A Delsarte–Yudin test of orthogonal simplices with 5 and 7 vertices as a ground state of 1/r² on S⁹

N = 12 classical particles lie on the unit sphere in ℝ¹⁰, and r is the chord between two. The energy E sums 1/r² over all 66 pairs, and E₀ is its minimum. The candidate is the vertices of regular simplices of 5 and 7 points, centred at 0 in mutually orthogonal subspaces.

Bounds are rounded outwards (lower ones down, upper ones up). Unlike other decimals, differences from a bound (also as percentages) use its printed value, and shares of the slack are rounded so that they add up.

The simplices contain 10 pairs with inner product −1/4 and 21 pairs with inner product −1/6, and the other 35 pairs are orthogonal.

With t = x·y = 1 − r²/2, a pair has f(t) = 1/(2 − 2t). The zonal polynomials of S⁹ are P₁ = t, P₂ = (10t² − 1)/9, P₃ = (4t³ − t)/3, P₄ = (56t⁴ − 24t² + 1)/33, P₅ = (224t⁵ − 140t³ + 15t)/99, … Decimals are calculated from unrounded values, and then rounded.
t | partners n (mean) | f | P₂ | P₃ | P₄ | P₅
−1/4 | 5/3 | 2/5 | −1/24 | 1/16 | −3/352 | −19/1056
−1/6 | 7/2 | 3/7 | −13/162 | 4/81 | 61/5346 | −457/24057
0 | 35/6 | 1/2 | −1/9 | 0 | 1/33 | 0
So E/N = ½ Σ n f = 61/24. The candidate's structure factors S_k = 1 + Σ n P_k are S₁ = 0, S₂ = 1/648, S₃ = 1655/1296, S₄ = 102857/85536, S₅ = 695555/769824, so it's a 1-design. Any configuration's S_k are sums of squares, and for h = Σ c_k P_k,
2E/N = 12c₀ − h(1) + Σ n (f − h) + Σ_(k≥1) c_k S_k.
A bound needs h ≤ f and c₁, c₂, … ≥ 0.

Interpolating f at its own −1/4, −1/4, −1/6, −1/6, 0, 0 gives Newton coefficients 2/5, 8/25, 48/175, 288/1225, 288/1225, 288/1225, and h = 6869/12250 + (5521/8575) P₁ + (26406/42875) P₂ + (1173/2450) P₃ + (2178/8575) P₄ + (891/8575) P₅. It proves E₀/N ≥ 2.0358, and misses the candidate by (c₂S₂ + c₃S₃ + c₄S₄ + c₅S₅)/2 ≈ 0.506.

In an ideal 2-design, the 11 partners would have Σt = −1, Σt² = 1/5. Radau quadrature puts them at −1 and the root of 25t + 2, with weights 0.13, 10.87. The divided differences of f at −1, −2/25, −2/25 are
order 0: 1/4, 25/54, 25/54
order 1: 25/108, 625/1458
order 2: 625/2916
Newton's products expand as
t + 1 = 1 + P₁
(t + 1)(t + 2/25) = 9/50 + (27/25) P₁ + (9/10) P₂
So h = 337/648 + (25/54) P₁ + (125/648) P₂. The slack f − h = (625/2916)(t + 1)(t + 2/25)²/(1 − t) is nonnegative on [−1, 1). Hence E₀/N ≥ (12c₀ − h(1))/2 = (12 × 337/648 − 127/108)/2, and
2.53240 ≤ E₀/N ≤ 2.54167.

These bounds differ by 0.00927, which is 1.5% of the 0.601 saved over random positions. Of the slack, 33.5% comes from t = −1/4, 21.7% from t = −1/6, 43.2% from t = 0 and 1.6% from S₂. The best of 100 numerical descents has the candidate's energy, to 0.01% of the gap, so its optimality is left open here.

Lower degrees give 2.520 (degree 1, contacts at −0.091).